Density-matrix bounds for isocyanic acid (HNCO) as the C–O bond stretches, (10e, 8o)

The model geometry is planar Cs, with these bond lengths in Å: C–N 1.21; C–O 1.16; N–H 0.99. Angles: N–C–O 180°, H–N–C 133°. From there C–O is set to r = 1, 1.16, 1.4, 1.7, 2, 2.3 and 2.9 Å, the pieces moving rigidly. At each point H is the Coulomb Hamiltonian of 10 electrons in the 8 natural orbitals of a ¹A′ CASSCF/STO-3G solution, with 6 inner orbitals (6 a′) kept full. This finite model is defined by its integrals in double precision, and its lower bounds say nothing about the continuum.

Orbitals at 1.16 Å (Cs labels; main atomic weights):
1 (a′): σ(C–O); O 2p 62%, C 2p 22%
2 (a″): π(C–N, C–O); C 2p 45%, O 2p 38%
3 (a′): in-plane π(C–N, C–O); C 2p 41%, N 2p 36%
4 (a′): nonbonding; O 2p 58%, N 2p 34%
5 (a″): nonbonding π; N 2p 56%, O 2p 42%
6 (a′): in-plane π*(C–N, C–O); C 2p 55%, O 2p 26%
7 (a″): π*(C–N, C–O); C 2p 53%, N 2p 27%
8 (a′): σ*(C–O); C 2s 42%, O 2p 27%, C 2p 16%

E(r) is H's lowest singlet eigenvalue, in millihartree (mEh) from −165.488 hartree. The correlation energy will mean its depth below the restricted Hartree–Fock solution of H that is reached from Φ, the closed-shell determinant of these orbitals with most weight in that state. How do the lower bounds hold up along this path, and do MP2 or coupled cluster fall below them?

Energy bounds are rounded outwards (lower ones down, upper ones up), and MP2, CCSD and CCSD(T) energies towards E. The bounds' gaps, and the percentages that follow, come from the printed numbers.

⟨H⟩ is linear in the one- and two-electron density matrices (the moments), so its minimum under conditions that every state obeys is a lower bound, here certified in interval arithmetic. The minimizing moments are called the optimum. With annihilators a, occupations n = a†a and their total N, ⟨B†B⟩ ≥ 0 for any linear combination B of monomials aa (D), a†a† (Q) or a†a (G). For aaa (T1) or a†aa (T2), the three-electron terms cancel in ⟨B†B + BB†⟩ ≥ 0. The moments are spin-invariant, and obey the sum rules ⟨X(N − 10)⟩ = ⟨XS_z⟩ = 0 for X = 1 or a†a.

Full CI gives the trial state Ψ (¹A′), which is numerically exact, so the gaps below are the lower bounds' own slack.
r | natural occupations | weight of Φ | correlation energy | E ≤
1 Å | 1.99 1.98 1.98 1.95 1.94 0.07 0.07 0.01 | 0.93 | 123 | −11.185
1.16 Å | 1.98 1.97 1.97 1.93 1.93 0.10 0.10 0.02 | 0.90 | 151 | −155.598
1.4 Å | 1.96 1.96 1.95 1.92 1.90 0.14 0.12 0.05 | 0.86 | 181 | −132.48
1.7 Å | 1.95 1.94 1.92 1.89 1.85 0.19 0.13 0.13 | 0.80 | 165 | −24.53
2 Å | 1.94 1.93 1.90 1.89 1.85 0.25 0.15 0.10 | 0.77 | 128 | 46.73
2.3 Å | 1.97 1.94 1.93 1.78 1.78 0.44 0.08 0.08 | 0.72 | 129 | 58.67
2.9 Å | 1.97 1.94 1.93 1.69 1.68 0.62 0.08 0.08 | 0.63 | 137 | 59.555

Lower bounds, with each gap as a share of the correlation energy:
r | DQ | DQG | DQG+T1 | DQG+T1+T2
1 Å | −420 (332%) | −19.22 (6.5%) | −17.63 (5.2%) | −11.559 (0.30%)
1.16 Å | −715 (370%) | −167.39 (7.8%) | −165.17 (6.3%) | −156.392 (0.53%)
1.4 Å | −988 (473%) | −152.33 (11%) | −148.23 (8.7%) | −134.79 (1.3%)
1.7 Å | −1321 (786%) | −59.8 (21%) | −50.0 (15%) | −30.12 (3.4%)
2 Å | −1531 (1233%) | 2.0 (35%) | 19.7 (21%) | 40.86 (4.6%)
2.3 Å | −1658 (1331%) | 33.1 (20%) | 47.37 (8.8%) | 56.21 (1.9%)
2.9 Å | −1821 (1373%) | 44.27 (11%) | 54.75 (3.5%) | 58.011 (1.1%)
mean seconds | 0.1 | 0.2 | 0.5 | 3.9

Next is the DQG optimum, uncertified. An eigenvalue is the least value of a condition's mean square over B with coefficients of norm 1 (– if above −10⁻⁵). At 2 Å, 2.3 Å and 2.9 Å another singlet is so close that the optimum may resemble a mixture of states.
r | DQG gap | largest difference from Ψ's occupations | T1 eigenvalue | T2 eigenvalue | gap closed by T1
1 Å | 8.035 | 0.010 | −0.0045 | −0.0061 | 20%
1.16 Å | 11.792 | 0.017 | −0.0067 | −0.0095 | 19%
1.4 Å | 19.85 | 0.029 | −0.011 | −0.020 | 21%
1.7 Å | 35.27 | 0.062 | −0.021 | −0.041 | 28%
2 Å | 44.73 | 0.17 | −0.032 | −0.056 | 40%
2.3 Å | 25.57 | 0.11 | −0.029 | −0.052 | 56%
2.9 Å | 15.285 | 0.085 | −0.025 | −0.040 | 69%

At 1.16 Å, Ψ has the leading weights |22222000⟩ 0.899, |22211110⟩ 0.025, |22220020⟩ 0.014 (digits are occupations of that point's natural orbitals, in order). The DQG optimum violates T2, for example on orbitals 2 [π(C–N, C–O)], 3 [in-plane π(C–N, C–O)], 4 [nonbonding], 5 [nonbonding π] and 7 [π*(C–N, C–O)]. Take B₁ = a†₄↓a₇↑a₂↑ and B₂ = a†₃↓a₇↑a₅↑ (braces are anticommutators).
rounded mean of | Ψ | DQG
{B₁†, B₁} = n₂↑(1−n₄↓)n₇↑ + (1−n₂↑)n₄↓(1−n₇↑) = n₄↓ − n₂↑n₄↓ + n₂↑n₇↑ − n₄↓n₇↑ | 0.0102 | 0.0074
{B₂†, B₂} = (1−n₃↓)n₅↑n₇↑ + n₃↓(1−n₅↑)(1−n₇↑) | 0.0030 | 0.0012
{B₁†, B₂} = [n₇↑ + (1−n₇↑)]a†₂↑a†₃↓a₅↑a₄↓ = a†₂↑a†₃↓a₅↑a₄↓ | 0.0038 | 0.0048
In the last column the cross term's size exceeds the Cauchy–Schwarz limit √(0.0074×0.0012) = 0.0030. For B = B₁ − 2B₂, ⟨B†B + BB†⟩ = 0.0074 + 4×0.0012 − 4×0.0048 = −0.0070, against 0.0070 in Ψ. Alone, this 2×2 block gives E ≥ −167.35, closing 0.3% of the gap.

That optimum also violates T1, for example on orbitals 1 [σ(C–O)], 2 [π(C–N, C–O)] and 8 [σ*(C–O)]. Take B₁ = a₈↓a₂↑a₁↑ and B₂ = a₈↑a₂↓a₁↑.
rounded mean of | Ψ | DQG
{B₁†, B₁} = n₁↑n₂↑n₈↓ + (1−n₁↑)(1−n₂↑)(1−n₈↓) = 1 − n₁↑ − n₂↑ − n₈↓ + n₁↑n₂↑ + n₁↑n₈↓ + n₂↑n₈↓ | 0.0066 | 0.0026
{B₂†, B₂} = n₁↑n₂↓n₈↑ + (1−n₁↑)(1−n₂↓)(1−n₈↑) | 0.0023 | −0.0001
{B₁†, B₂} = [n₁↑ + (1−n₁↑)]a†₂↑a†₈↓a₈↑a₂↓ = a†₂↑a†₈↓a₈↑a₂↓ | 0.0007 | 0.0017
The last column's −0.0001 for B₂ is already impossible, and the cross term makes it worse. For B = B₁ − 2B₂, ⟨B†B + BB†⟩ = 0.0026 − 4×0.0001 − 4×0.0017 = −0.0046, against 0.0130 in Ψ. Alone, this 2×2 block gains next to nothing.

At 2 Å, where the DQG gap is largest in mEh, Ψ has the leading weights |22222000⟩ 0.771, |22211110⟩ 0.048, |22220200⟩ 0.036. The DQG optimum violates T1, for example on orbitals 1 [in-plane π(C–N)], 4 [σ(C–O)] and 7 [in-plane π*(C–N, C–O)]. Take B₁ = a₄↓a₄↑a₁↑ and B₂ = a₇↓a₇↑a₁↑.
rounded mean of | Ψ | DQG
{B₁†, B₁} = n₁↑n₄↑n₄↓ + (1−n₁↑)(1−n₄↑)(1−n₄↓) = 1 − n₁↑ − n₄↑ − n₄↓ + n₁↑n₄↑ + n₁↑n₄↓ + n₄↑n₄↓ | 0.881 | 0.864
{B₂†, B₂} = n₁↑n₇↑n₇↓ + (1−n₁↑)(1−n₇↑)(1−n₇↓) | 0.011 | 0.003
{B₁†, B₂} = [n₁↑ + (1−n₁↑)]a†₄↑a†₄↓a₇↓a₇↑ = a†₄↑a†₄↓a₇↓a₇↑ | −0.071 | −0.095
In the last column the cross term's size exceeds the Cauchy–Schwarz limit √(0.864×0.003) = 0.051. For B = B₁ + 6B₂, ⟨B†B + BB†⟩ = 0.864 + 36×0.003 − 12×0.095 = −0.168, against 0.425 in Ψ. Alone, this 2×2 block gains next to nothing.

That optimum also violates T2, for example on orbitals 1 [in-plane π(C–N)], 3 [O 2pπ] and 7 [in-plane π*(C–N, C–O)]. For B = a†₃↓a₇↑a₁↑, {B†, B} = n₁↑(1−n₃↓)n₇↑ + (1−n₁↑)n₃↓(1−n₇↑) = n₃↓ − n₁↑n₃↓ + n₁↑n₇↑ − n₃↓n₇↑ has the mean 0.004 in Ψ, but −0.009 in that optimum. Alone, this inequality gains next to nothing.

At 2.9 Å, Ψ has the leading weights |22222000⟩ 0.634, |22220200⟩ 0.146, |22202200⟩ 0.141. The DQG optimum violates T2, for example on orbitals 2 [in-plane π(C–N)], 6 [O 2p] and 8 [in-plane π*(C–N)]. For B = a†₆↓a₈↑a₂↑, {B†, B} = n₂↑(1−n₆↓)n₈↑ + (1−n₂↑)n₆↓(1−n₈↑) = n₆↓ − n₂↑n₆↓ + n₂↑n₈↑ − n₆↓n₈↑ has the mean 0.007 in Ψ, but −0.013 in that optimum. Alone, this inequality, the better of two tried, gives E ≥ 44.29, closing 0.1% of the gap.

MP2, CCSD (iterated from the CISD amplitudes) and CCSD(T) are floating-point values for the same H, on the restricted Hartree–Fock solution that Φ relaxes to. A – means that the method was not run, the reference being too poor, or did not converge.
r | HOMO–LUMO gap (hartree) | MP2 | CCSD | CCSD(T)
1 Å | 0.71 | 1.6 | −0.8 | −10.14
1.16 Å | 0.65 | −139.8 | −140.0 | −154.31
1.4 Å | 0.58 | −100.0 | −109.9 | −130.3
1.7 Å | 0.53 | 44.4 | −4.6 | −17.5
2 Å | 0.57 | 96.5 | 56.0 | 49.7
2.3 Å | 0.63 | 110.8 | – | –
2.9 Å | 0.65 | 121.6 | – | –
All the values shown lie above the upper bounds, and so above E.

One point's lower bound and another's upper bound enclose E(2.9 Å) − E(1.16 Å), which the trial energies put at 215.153.
conditions | at least | at most | width over that
DQG | 44.27 − (−155.598) = 199.868 | 59.555 − (−167.39) = 226.945 | 13%
DQG+T1 | 54.75 − (−155.598) = 210.348 | 59.555 − (−165.17) = 224.725 | 6.7%
DQG+T1+T2 | 58.011 − (−155.598) = 213.609 | 59.555 − (−156.392) = 215.947 | 1.1%
DQG proves that 1.16 Å is the lowest of these points in this orbital space, whereas DQ cannot rule out 1 Å, 1.4 Å, 1.7 Å, 2 Å, 2.3 Å or 2.9 Å.